A one-dimensional cluster A₂B₂ with contact forces

The real line holds two bosons A of mass 5 and two bosons B of mass 4. H = Σpᵢ²/2mᵢ + Σgᵢⱼδ(xᵢ − xⱼ) over six pairs (ħ = 1), where g(AA) = −1, g(AB) = −2 and g(BB) = −2. Is A₂B₂ stable, and where is the bottom E of its spectrum?

Decimal bounds, including those on the margin of stability, are rounded outwards (lower ones down, upper ones up). Percentages come from the printed bounds.

A pair of reduced mass μ has the cusp exp(−κ|x|), with κ = −μg: κ(AA) = 1 × 5/2 = 5/2, κ(AB) = 2 × 20/9 = 40/9 and κ(BB) = 2 × 2 = 4. So A₂ is bound at −½ × 5/2 × 1 = −5/4, AB is bound at −½ × 40/9 × 2 = −40/9 and B₂ is bound at −½ × 4 × 2 = −4.

Hall–Post: the internal kinetic energy is the sum of the pairs' relative ones with weights (mᵢ + mⱼ)/18, and each weight divides that pair's energy. That gives E ≥ −(5/4)/(5/9) − 4 × (40/9)/(1/2) − 4/(4/9) = −1685/36 ≥ −46.8056.

Barta: E is at least the least Hψ/ψ of any positive ψ. The product ψ of the six cusps cancels every δ, and decays in each gap at the rate a = Σκ of the pairs spanning it. With vᵢ = −∂ᵢ ln ψ/mᵢ, the four orderings up to reflection have
ordering | a | v | Hψ/ψ = −Σ½mv² | probability
AABB | 205/18, 160/9, 116/9 | −41/18, −23/18, 11/9, 29/9 | −8405/648 − 2645/648 − 242/81 − 1682/81 = −1469/36 | 0.3013
ABAB | 205/18, 277/18, 116/9 | −41/18, −1, 1/2, 29/9 | −8405/648 − 2 − 5/8 − 1682/81 = −1309/36 | 0.3480
ABBA | 205/18, 277/18, 205/18 | −41/18, −1, 1, 41/18 | −8405/648 − 2 − 2 − 8405/648 = −9701/324 | 0.1969
BAAB | 116/9, 277/18, 116/9 | −29/9, −1/2, 1/2, 29/9 | −1682/81 − 5/8 − 5/8 − 1682/81 = −13861/324 | 0.1538
The least value, in BAAB, proves E ≥ −13861/324 ≥ −42.7809. The probabilities go as 1/Πa, halved for ABBA and BAAB with no separate mirror image, and averaging with their unrounded values gives E ≤ −37.4229.

The v need not be a gradient. Squaring ∂ᵢ + mᵢvᵢ proves E ≥ −max Σ½mv² whenever the separation speeds of two neighbours, before and after their exchange, add up to at least −2g: 2 for AA, 4 for AB and 4 for BB. The optimum rounds to this, with v reversed and negated in mirror images.
ordering | v | Σ½mv²
AABB | −2.2, −1.2, 1.12, 3.12 | 37.6776
ABAB | −2.44, −0.96, 0.72, 3.13 | 37.617
ABBA | −2.59, −1, 1, 2.59 | 37.5405
BAAB | −3.02, −0.5, 0.5, 3.02 | 37.7316
In ABAB, for instance, AB has 1.48 + 2.52 = 4 with BAAB, BA has 1.68 + 2.32 = 4 with AABB and AB has 2.41 + 1.59 = 4 with ABBA. Hence E ≥ −37.7316.

For an upper bound, let the rate in a gap depend freely on the two groups that it separates: a = 11.9 for A–AB₂, 12.5 for B–A₂B, 17.4 for A₂–B₂ and 15.7 for AB–AB.
ordering | probability | v | Σ½mv² | contacts Σga
AABB | 0.3108 | −2.38, −1.1, 1.225, 3.125 | 39.72 | −11.9 − 34.8 − 25 = −71.7
ABAB | 0.3444 | −2.38, −0.95, 0.64, 3.125 | 36.52 | −23.8 − 31.4 − 25 = −80.2
ABBA | 0.1809 | −2.38, −0.95, 0.95, 2.38 | 31.93 | −23.8 − 31.4 − 23.8 = −79
BAAB | 0.1639 | −3.125, −0.64, 0.64, 3.125 | 41.11 | −25 − 15.7 − 25 = −65.7
The unrounded entries give E ≤ −37.5272, and sums of 3, 8 and 24 such functions, with identical particles told apart and then symmetrized, give −37.5503, −37.5674 and −37.5727 (0.78 s).

Against E ≤ −37.5727, relative gaps are 25% for Hall–Post, 14% for Barta and 0.19% for the unrounded v, whose bound is −37.6437 (60 ms). Uncertified, the optimum's multipliers (and the trial state) give probability 0.340 (0.344) to ABAB, 0.323 (0.316) to AABB and 0.164 (0.174) to ABBA, the trial state's three likeliest orderings, while ⟨δ⟩ is 6.06 (6.19) for AA, 6.95 (6.93) for AB and 6.81 (6.78) for BB.

The same bound on the fragments gives thresholds of at least −17.1837 for A + AB₂, at least −13.1069 for B + A₂B, −80/9 for AB + AB and −21/4 for A₂ + B₂. So A₂B₂ is stable, by at least 20.3890, or about 54% of |E|.